Stability against breakup of charges (+2, −1, −2, +1, −1) of masses (∞, 5, 2, 1, 1) in a plane

Five point charges move in a continuous plane, with H = Σ pᵢ²/2mᵢ + Σᵢ<ⱼ qᵢqⱼ/rᵢⱼ and ħ = 1. Particles 1 to 5 have charges +2, −1, −2, +1, −1 and masses ∞, 5, 2, 1, 1. E is the bottom of the spectrum. Labels such as 12 name groups of particles. Is there a bound state, and by how much?

All bounds are rounded outwards (lower ones down, upper ones up). Percentages come from the printed numbers and, except the first trial function's, are rounded down.

By the HVZ theorem the continuum starts at the lowest breakup into two fragments. A trial energy proves binding only against lower bounds on those. A fragment with no attraction counts as 0, and a pair with attraction −g/r and ν = 1/mᵢ + 1/mⱼ has −2g²/ν. Triples are bounded below by a verified local energy (Barta) or by their pairs, and quadruples by a splitting into triples. Upper bounds come from Gaussians or from their own breakups. Rounded outwards:
12: g = 2, ν = 0.2, energy −40
13: g = 4, ν = 0.5, energy −64
15: g = 2, ν = 1, energy −8
24: g = 1, ν = 1.2, energy [−1.667, −1.666]
34: g = 2, ν = 1.5, energy [−5.334, −5.333]
45: g = 1, ν = 2, energy −1
123: [−70.091, −69.666], at least 8.8% below its pair 13
124: [−40.061, −40.000], not shown to be below its pair 12
125: [−42.296, −42.189], at least 5.4% below its pair 12
134: [−64.141, −64.000], not shown to be below its pair 13
135: [−64.114, −64.000], not shown to be below its pair 13
145: [−8.014, −8.000], not shown to be below its pair 15
234: [−5.342, −5.333], not shown to be below its pair 34
245: [−1.689, −1.678], at least 0.65% below its pair 24
345: [−5.342, −5.333], not shown to be below its pair 34
1234: [−73.160, −71.564]
1235: [−70.415, −69.666]
1245: [−42.455, −42.190]
1345: [−65.344, −65.000]
2345: [−5.343, −5.333]

The breakups are:
fragments | their charges | energy
1234 + 5 | 0, −1 | [−73.160, −71.564]
123 + 45 | −1, 0 | [−71.091, −70.666]
1235 + 4 | −2, +1 | [−70.415, −69.666]
245 + 13 | −1, 0 | [−65.689, −65.678]
135 + 24 | −1, 0 | [−65.781, −65.666]
1345 + 2 | 0, −1 | [−65.344, −65.000]
134 + 25 | +1, −2 | [−64.141, −64.000]
125 + 34 | 0, −1 | [−47.630, −47.522]
345 + 12 | −2, +1 | [−45.342, −45.333]
1245 + 3 | +1, −2 | [−42.455, −42.190]
124 + 35 | +2, −3 | [−40.061, −40.000]
234 + 15 | −2, +1 | [−13.342, −13.333]
145 + 23 | +2, −3 | [−8.014, −8.000]
2345 + 1 | −3, +2 | [−5.343, −5.333]
235 + 14 | −4, +3 | 0
The lowest is 1234 + 5.

A first trial function is exp(−Σ aᵢⱼrᵢⱼ²), with a₁₂ = 1.1, a₁₃ = 100, a₁₅ = 0.042, a₂₄ = 1.0, a₃₄ = 0.057, a₄₅ = 0.0026 and the rest zero. Its kinetic energy is Σaν ≈ (1.1 × 0.2 + 100 × 0.5 + 0.042 × 1 + 1.0 × 1.2 + 0.057 × 1.5 + 0.0026 × 2) ≈ 51.6. Each ⟨1/r⟩ is √(2π/Ω), where Ω is the pair's resistance in a network of conductances aᵢⱼ: Ω₁₂ = 0.8650, Ω₁₃ = 0.009995, Ω₁₄ = 1.715, Ω₁₅ = 22.43, Ω₂₃ = 0.8741, Ω₂₄ = 0.9466, Ω₂₅ = 23.20, Ω₃₄ = 1.723, Ω₃₅ = 22.44, Ω₄₅ = 23.94. The potential energy is −2 × 2.695 − 4 × 25.07 + 2 × 1.914 − 2 × 0.5293 + 2 × 2.681 − 2.576 + 0.5204 − 2 × 1.910 + 2 × 0.5291 − 0.5123 ≈ −102.9. The total, about −51.3, is 30% short of −73.160.

Sums of such Gaussians, with every aᵢⱼ locally optimized as a random search adds terms, under a growing cap on their widths, give in ball arithmetic the upper bounds U. Margins are relative, and rounded down.
Gaussians | U | margin below −73.160 | below −71.564 (no proof) | seconds
1 | −51.5 | −29.7% | −28.1% | 0.1
4 | −65.0 | −11.2% | −9.18% | 0.4
12 | −65.6 | −10.4% | −8.34% | 1.1
35 | −71.239 | −2.63% | −0.455% | 2.2
100 | −71.569 | −2.18% | 0.00698% | 5.6
300 | −71.579 | −2.17% | 0.0209% | 28

The best U is 0.015 below the fragments' own upper bound, but two upper bounds prove nothing. Binding stays unproved until 1234 + 5 can be shown to lie above −71.579. A separate splitting of H into triples gives E ≥ −74.20, so the binding energy is at most 2.64.

In the last trial state (⟨1/r⟩ is rounded so as to raise the energy, and ⟨r⟩ is uncertified):
pairs | qᵢqⱼ | ⟨1/r⟩ | ⟨r⟩ | ⟨r⟩ of the pair alone
12 | −2 | 28.749 | 0.0818 | 0.0500
13 | −4 | 27.124 | 0.0783 | 0.0625
14 | +2 | 3.4350 | 0.532 | –
15 | −2 | 0.031765 | 49.5 | 0.250
23 | +2 | 13.327 | 0.126 | –
24 | −1 | 3.5124 | 0.537 | 0.600
25 | +1 | 0.031765 | 49.5 | –
34 | −2 | 3.5871 | 0.536 | 0.375
35 | +2 | 0.031766 | 49.5 | –
45 | −1 | 0.031968 | 49.5 | 1.00